A strict-correlation bound on the ground state of three electrons hopping on 10 sites of a body-centred cubic lattice

A finite lattice model has three spin-½ electrons, at most two per site. With coordinates in units of 1/√3, the sites are A (1,3,0), B (0,0,1), C (2,4,1), D (1,1,2), E (1,3,2), F (3,3,2), G (3,5,2), H (0,2,3), J (2,2,3), K (4,4,3). The Coulomb pair energy 36/r is rounded to w = 36, 31, 22, 19, 18, 14, 14, 11, 10 at squared distances r² = 1, 4/3, 8/3, 11/3, 4, 19/3, 20/3, 35/3, 12. A pair on one site has w = 50. A neutralizing background, −(3/10)Σ_j w_ij, gives the rounded site energies v = A −75, B −64, C −87, D −84, E −93, F −89, G −75, H −78, J −87, K −71. With n_i counting the particles on site i, the Hamiltonian is Ĥ = T + Σ v_i n_i + W, where W is the total repulsion and T hops with amplitude −t = −2 along the bonds AC, BD, CE, CF, CG, DH, DJ, EH, EJ, FJ, FK, GK. E₀ is its lowest eigenvalue.

Bounds are rounded outwards (lower ones down, upper ones up). Gaps come from the printed numbers.

The pair energies are
   A  B  C  D  E  F  G  H  J  K
A 50 19 36 22 31 22 18 19 19 14
B    50 14 36 19 14 11 22 18 10
C       50 19 36 36 36 18 22 22
D          50 31 22 14 36 36 14
E             50 31 22 36 36 19
F                50 31 19 36 36
G                   50 14 19 36
H                      50 31 14
J                         50 22
K                            50

Upper bounds. Without hopping, the best configuration (list of occupied sites) is CDK, with repulsion 19 + 22 + 14 = 55 and site energy −242, so E₀ ≤ −187. A trial vector from diagonalizing 450 states of least |S_z| gives E₀ ≤ −192.52, with ⟨n⟩ = A 0.06, B 0.07, C 0.65, D 0.80, E 0.25, F 0.30, G 0.15, H 0.11, J 0.09, K 0.52. Gaps are relative to the 5.52 that hopping gains.

Lower bounds. For any potential u, Ĥ = (T + Σ (v_i + u_i) n_i) + (W − Σ u_i n_i). The first part describes free fermions, and is at least the sum of its lowest filled levels, which are rounded down here. The second is classical, and is at least its minimum over the 210 configurations.
1. Take u = 0. The filled levels sum to −2·94.66 − 90.56 = −279.88. The classical minimum is 43, at ABK. So E₀ ≥ −236.88 (gap 804%).
2. Take u = −v, which leaves bare hopping. The filled levels sum to −2·5.44 − 3.61 = −14.49. The classical minimum is 55 − 242 = −187, at CDK. So E₀ ≥ −201.49 (gap 163%).
3. Take the mean field of the trial occupations, Σ_{j≠i} w_ij ⟨n_j⟩ + 25⟨n_i⟩, rounded and shifted: u = (11, 0, 14, 6, 26, 26, 16, 12, 24, 4). The filled levels sum to −2·78.87 − 74.65 = −232.39. The classical minimum is 56 − 51 = 5, at AGJ. So E₀ ≥ −227.39 (gap 632%).
4. Maximize over u, which is Kohn–Sham theory with the strictly correlated functional, and round: u = (11, 0, 24, 20, 31, 29, 12, 16, 26, 7). The filled levels sum to −2·67.90 − 66.89 = −202.69. The classical minimum is 60 − 56 = 4, at AFH (tied with BCJ, BEF, CDF, CDK, CFH, DEF and DEG). So E₀ ≥ −198.69 (gap 112%).

Before u is rounded, mixtures of the free ground states and of the classical minima share one density, A 0.16, B 0.22, C 0.56, D 0.60, E 0.28, F 0.18, G 0.28, H 0.18, J 0.22, K 0.32 (uncertified). The determinant of the filled levels is itself a trial state, with energy at most −183.2, which is worse than not hopping at all. The gap of 6.17 has two sources: the trial vector lies 3.60 above step 4's sum of levels and 2.57 above its classical minimum. Eight of the vector's likeliest configurations are
configuration | repulsion W | Σu | W − Σu above its minimum | probability
CDK | 19 + 22 + 14 = 55 | 51 | 0 | 0.306
CDF | 19 + 36 + 22 = 77 | 73 | 0 | 0.129
DEK | 31 + 14 + 19 = 64 | 58 | 2 | 0.092
DEG | 31 + 14 + 22 = 67 | 63 | 0 | 0.056
DEF | 31 + 22 + 31 = 84 | 80 | 0 | 0.040
CHK | 18 + 22 + 14 = 54 | 47 | 3 | 0.035
CDG | 19 + 36 + 14 = 69 | 56 | 9 | 0.028
CFH | 36 + 18 + 19 = 73 | 69 | 0 | 0.026

Changing the hopping, with u optimized anew and each gap relative to that hopping's gain:
t | E₀ ≥, with u = 0 | E₀ ≥, best u | E₀ ≤ | gap
1 | −233.6 | −191.87 | −188.41 | 245%
2 | −236.9 | −198.69 | −192.52 | 112%
8 | −270.8 | −241.15 | −231.04 | 23%
20 | −354.6 | −327.49 | −316.10 | 8.8%
80 | −786.9 | −761.36 | −749.10 | 2.2%